Three lower bounds compared for a quadratic-plus-sextic potential in two dimensions

(a) A particle in two dimensions has H = −∇² + V with V = r⁶ + r²/2 (ħ²/2m = 1). E₀ is its lowest energy. Bound E₀ by a solvable potential, by a factorization and by Temple's inequality.
(b) As in (a), with V = r⁶ + 4r².

Bounds are rounded outwards (lower ones down, upper ones up), and energy variances are rounded up. Gaps, percentages and ratios of misses come from the rounded numbers as printed.

(a) The ground state has no node, so work among radial states. Here ∇²ψ = ψ″ + ψ′/r, with weight r.

The harmonic potential V₀ = 9r²/4 has levels eₙ = (3/2)(4n + 2). Since
  V − V₀ + 9/10 = r⁶ − 7r²/4 + 9/10 = r²(r² − 4/5)² + (8/5)(r² − 3/4)² + r²/100 ≥ 0
min–max gives E₀ ≥ 3 − 9/10 = 21/10.

For real W(r), integrating ‖ψ′ + Wψ‖² by parts gives H = A†A + U, with A = d/dr + W and U = V + div W − W², where div W = W′ + W/r (it is enough to treat ψ that vanish near r = 0). As A†A ≥ 0, E₀ ≥ inf U, and a number lies under U if the difference can be written with no negative term. With W = br³ + ar, U = (1 − b²)r⁶ − 2abr⁴ + (−a² + 4b + 1/2)r² + 2a, and inf U is largest near a = 1.37 and b = 0.537. For W = r³/2 + 11r/8,
  div W = 2r² + 11/4 and W² = r⁶/4 + 11r⁴/8 + 121r²/64
  U = 3r⁶/4 − 11r⁴/8 + 39r²/64 + 11/4
  U − 68/25 = 3r⁶/4 − 11r⁴/8 + 39r²/64 + 3/100 = (r² − 19/20)²(3r²/4 + 21/640) + (11/640)(r² − 3/20)² ≥ 0
so E₀ ≥ 68/25 = 2.72.

Let E₁ be the next level in this sector. The harmonic potential V₀ = 4r² has levels eₙ = 2(4n + 2). Since
  V − V₀ + 21/8 = r⁶ − 7r²/2 + 21/8 = r²(r² − 1)² + 2(r² − 9/8)² + 3/32 ≥ 0
min–max gives E₁ ≥ 12 − 21/8 = 75/8. If E₁ ≥ ρ, then (H − E₀)(H − ρ) ≥ 0, so a state of mean energy η < ρ and variance σ² gives Temple's bounds η − σ²/(ρ − η) ≤ E₀ ≤ η.

For ψ = (1 + 2r²/3)φ with φ = e^(−3r²/2), (H − 3)ψ = (2r⁸/3 + r⁶ − 17r⁴/3 + 3r²/2 + 1/3)φ. Averaging over the normalized φ², ⟨rⁿ⁺²⟩/⟨rⁿ⟩ = (n + 2)/6, so ⟨r²⟩ = 1/3, ⟨r⁴⟩ = 2/9, ⟨r⁶⟩ = 2/9, ⟨r⁸⟩ = 8/27, ⟨r¹⁰⟩ = 40/81, ⟨r¹²⟩ = 80/81, ⟨r¹⁴⟩ = 560/243 and ⟨r¹⁶⟩ = 4480/729. Then
  ‖ψ‖² = ⟨4r⁴/9 + 4r²/3 + 1⟩ = 8/81 + 4/9 + 1 = 125/81
  (ψ, (H − 3)ψ) = ⟨4r¹⁰/9 + 4r⁸/3 − 25r⁶/9 − 14r⁴/3 + 31r²/18 + 1/3⟩ = 160/729 + 32/81 − 50/81 − 28/27 + 31/54 + 1/3 = −193/1458
  ‖(H − 3)ψ‖² = ⟨4r¹⁶/9 + 4r¹⁴/3 − 59r¹²/9 − 28r¹⁰/3 + 320r⁸/9 − 49r⁶/3 − 55r⁴/36 + r² + 1/9⟩ = 17920/6561 + 2240/729 − 4720/729 − 1120/243 + 2560/243 − 98/27 − 55/162 + 1/3 + 1/9 = 22709/13122
so η = 3 + (−193/1458)/(125/81) = 6557/2250 and σ² = (22709/13122)/(125/81) − (193/2250)² < 1.12. Thus E₀ ≥ 6557/2250 − 1.12/(75/8 − 6557/2250) > 2.740.

So 2.740 ≤ E₀ ≤ 2.915, a gap of 6.1% of the zero-point energy. Numerically (uncertified) E₀ ≈ 2.8710. On the same scale the lower bounds 2.100, 2.720 and 2.740 miss it by 27%, 5.3% and 4.6%, and the upper by 1.5%. Here Temple's inequality comes 0.151/0.131 ≈ 1.2 times closer than the factorization.

(b) The harmonic potential V₀ = 81r²/16 has levels eₙ = (9/4)(4n + 2). Since
  V − V₀ + 17/40 = r⁶ − 17r²/16 + 17/40 = (r² − 3/5)²(r² + 377/320) + (7/320)(r² − 1/5)² ≥ 0
min–max gives E₀ ≥ 9/2 − 17/40 = 163/40.

With W = kr³ + br² + ar, U = (1 − k²)r⁶ − 2bkr⁵ − (2ak + b²)r⁴ − 2abr³ + (−a² + 4k + 4)r² + 3br + 2a, and inf U is largest near a = 2.31, b = −0.364 and k = 0.638. For W = 5r³/8 − 7r²/20 + 23r/10,
  div W = 5r²/2 − 21r/20 + 23/5 and W² = 25r⁶/64 − 7r⁵/16 + 1199r⁴/400 − 161r³/100 + 529r²/100
  U = 39r⁶/64 + 7r⁵/16 − 1199r⁴/400 + 161r³/100 + 121r²/100 − 21r/20 + 23/5
  U − 22/5 = (r − 1)²[(r − 2/5)²(39r²/64 + 343r/160 + 611/496) + 4527r²/49600 + 29r/3875] + (1849/49600)(r − 12/43)² ≥ 0
so E₀ ≥ 22/5 = 4.4.

The harmonic potential V₀ = 9r² has levels eₙ = 3(4n + 2). Since
  V − V₀ + 22/5 = r⁶ − 5r² + 22/5 = r²(r² − 3/2)² + 3(r² − 29/24)² + 19/960 ≥ 0
min–max gives E₁ ≥ 18 − 22/5 = 68/5.

For ψ = φ = e^(−4r²/3), (H − 16/3)ψ = (r⁶ − 28r²/9)φ. Averaging over the normalized φ², ⟨rⁿ⁺²⟩/⟨rⁿ⟩ = 3(n + 2)/16, so ⟨r²⟩ = 3/8, ⟨r⁴⟩ = 9/32, ⟨r⁶⟩ = 81/256, ⟨r⁸⟩ = 243/512 and ⟨r¹²⟩ = 32805/16384. Then
  (ψ, (H − 16/3)ψ) = ⟨r⁶ − 28r²/9⟩ = 81/256 − 7/6 = −653/768
  ‖(H − 16/3)ψ‖² = ⟨r¹² − 56r⁸/9 + 784r⁴/81⟩ = 32805/16384 − 189/64 + 49/18 = 261197/147456
so η = 16/3 − 653/768 = 3443/768 and σ² = 261197/147456 − (653/768)² < 1.05. Thus E₀ ≥ 3443/768 − 1.05/(68/5 − 3443/768) > 4.367.

So 4.400 ≤ E₀ ≤ 4.484, a gap of 1.9% of the zero-point energy. Numerically (uncertified) E₀ ≈ 4.4451. On the same scale the lower bounds 4.075, 4.400 and 4.367 miss it by 8.3%, 1.0% and 1.8%, and the upper by 0.88%. Here the factorization comes 0.0781/0.0451 ≈ 1.7 times closer than Temple's inequality.